Sturmian bounds for H₇⁶⁺ as a piece of the face-centred cubic lattice

Nuclei 1–7, each of charge 1, are fixed at (0,0,0), (0,1,1), (0,2,0), (1,0,1), (1,1,2), (2,0,2) and (2,2,2), in units of 1.5/√2. An electron in ℝ³, at distances r₁, …, r₇ from them, has H = −½Δ − 1/r₁ − … − 1/r₇ in atomic units. We enclose its ground energy E.

Bounds are rounded outwards (lower ones down, upper ones up), and the ratios Mv/v up for E's lower bound and down for its upper one. Gaps and percentages of −E come from the printed bounds.

The point group Cs makes the sites within {1,6}, {2,5} and {3,7} equivalent. The table gives the distances Rᵢⱼ, the potential of the other charges Zⱼ, and ⟨H⟩ (rounded up) in each nucleus's own 1s orbital. Distances, overlaps and matrices are shown rounded, but used unrounded.
site | to 1 | to 2 | to 3 | to 4 | to 5 | to 6 | to 7 | Σ Zⱼ/Rᵢⱼ | 1s energy
1 | 0 | 1.5 | 2.12 | 1.5 | 2.60 | 3 | 3.67 | 2.80 | −3.09
2 | 1.5 | 0 | 1.5 | 1.5 | 1.5 | 2.60 | 2.60 | 3.44 | −3.58
3 | 2.12 | 1.5 | 0 | 2.60 | 2.60 | 3.67 | 3 | 2.51 | −2.88
4 | 1.5 | 1.5 | 2.60 | 0 | 1.5 | 1.5 | 2.60 | 3.44 | −3.58
Site 2 gives E ≤ −3.58, and merging all 7 units of charge gives E ≥ −24.5.

In the inner product of −½Δ + k²/2, k/rᵢ = Σₙ Pᵢₙ/n, where Pᵢₙ projects on the n² Sturmians of shell n about site i (hydrogen orbitals, all with exponent k). So H ≥ −k²/2 exactly when K = Σ ZᵢPᵢₙ/n is at most k (Birman–Schwinger). Past shell N, replacing 1/n by 1/(N+1) raises K and gives a lower bound on E, while replacing it by 0 gives an upper bound. As Σₙ Pᵢₙ = 1, either leaves a finite matrix.

For N = 1, K ≤ 3.5 + ½Σ ZᵢPᵢ₁, and that sum's nonzero eigenvalues are those of Mᵢⱼ = S(Rᵢⱼ)Zⱼ, with the overlap S(R) = (1+kR)e^(−kR). For a positive v, the top one lies between the least and greatest (Mv)ᵢ/vᵢ (Collatz–Wielandt). At k = 4.1, S(1.5) = 0.015, S(2.12) = 0.0016 and the rest are under 0.0005. Here are M, with its columns summed over equivalent sites, and a v:
M | 1,6 | 2,5 | 3,7 | 4 | v | Mv/v
1 | 1.000 | 0.016 | 0.002 | 0.015 | 1 | 1.033
2 | 0.016 | 1.015 | 0.016 | 0.015 | 1 | 1.062
3 | 0.002 | 0.016 | 1.000 | <0.001 | 1 | 1.018
4 | 0.031 | 0.031 | 0.001 | 1 | 1 | 1.062
So K ≤ 3.5 + 1.062/2 ≤ 4.1, and E ≥ −8.405.
For the upper bound, K ≥ Σ ZᵢPᵢ₁. At k = 1.8, S(1.5) = 0.249, S(2.12) = 0.106, S(2.60) = 0.053, S(3) = 0.029 and S(3.67) = 0.010. Here are M, with its columns summed over equivalent sites, and a v:
M | 1,6 | 2,5 | 3,7 | 4 | v | Mv/v
1 | 1.029 | 0.302 | 0.116 | 0.249 | 3 | 1.839
2 | 0.302 | 1.249 | 0.302 | 0.249 | 4 | 1.874
3 | 0.116 | 0.302 | 1.029 | 0.053 | 2 | 1.911
4 | 0.497 | 0.497 | 0.106 | 1 | 4 | 1.923
So K reaches 1.839 ≥ 1.8, and E ≤ −1.62.

More shells, with k tuned, give these bounds in interval arithmetic. Only functions invariant under Cs are needed, as the ground state is positive.
N | functions | tail 7/(N+1) | lower | upper | gap/(−E) | time
1 | 4 | 7/2 | −8.11 | −1.69 | 154% | 20 ms
2 | 19 | 7/3 | −5.04 | −2.65 | 57% | 20 ms
3 | 52 | 7/4 | −4.39 | −3.43 | 23% | 20 ms
4 | 110 | 7/5 | −4.25 | −3.90 | 8.4% | 30 ms
6 | 329 | 1 | −4.198 | −4.153 | 1.1% | 90 ms
8 | 732 | 7/9 | −4.190 | −4.173 | 0.41% | 0.5 s
11 | 1804 | 7/12 | −4.1859 | −4.1792 | 0.16% | 3.1 s
From N = 6 to 11 the gap falls like N^−3.1. The upper bound passes site 2's −3.58 by N = 4. An uncertified Ritz calculation in 337 Gaussians gives −4.1835.

A cut only misprices the weight beyond it. Here, uncertified, are the N = 11 trial state's weights ⟨Pᵢₙ⟩ in percent, the Gaussians' ⟨1/rᵢ⟩ = −∂E/∂Zᵢ, and the same derivative of the N = 2 lower bound.
site | n=1 | 2 | 3 | 4 | 5 | 6 | n>6 | ⟨1/rᵢ⟩ | at N=2
1 | 5.4 | 17.6 | 32.3 | 27.6 | 11.1 | 3.3 | 2.7 | 0.615 | 1.06
2 | 23.9 | 35.0 | 27.6 | 10.5 | 1.6 | 0.5 | 0.9 | 0.948 | 1.35
3 | 1.7 | 8.1 | 22.9 | 32.7 | 22.3 | 7.6 | 4.7 | 0.489 | 0.908
4 | 26.4 | 37.5 | 26.9 | 7.1 | 0.7 | 0.5 | 0.9 | 0.992 | 1.44
So ⟨−½Δ⟩ ≈ −4.183 + 2×0.615 + 2×0.948 + 2×0.489 + 0.992 ≈ 0.91. Cutting only some sites from 8 shells to 2 drops the lower bound from −4.190 to −4.529 for {3,7} (8.1% of −E), −4.394 for {1,6} (4.9%), −4.252 for {2,5} (1.5%) and −4.211 for {4} (0.50%).

Taking one nucleus away, with the others fixed, releases its repulsion less the rise in E:
removed | N | new E | repulsion lost | net energy released
1 | 7 | [−3.650, −3.629] | [2.7951, 2.7952] | [2.238, 2.266]
2 | 7 | [−3.424, −3.399] | [3.4364, 3.4365] | [2.649, 2.682]
3 | 7 | [−3.736, −3.716] | [2.5133, 2.5134] | [2.043, 2.071]
4 | 12 | [−3.3635, −3.3583] | [3.4364, 3.4365] | [2.608, 2.621]
Losing nucleus 2 provably releases most among these.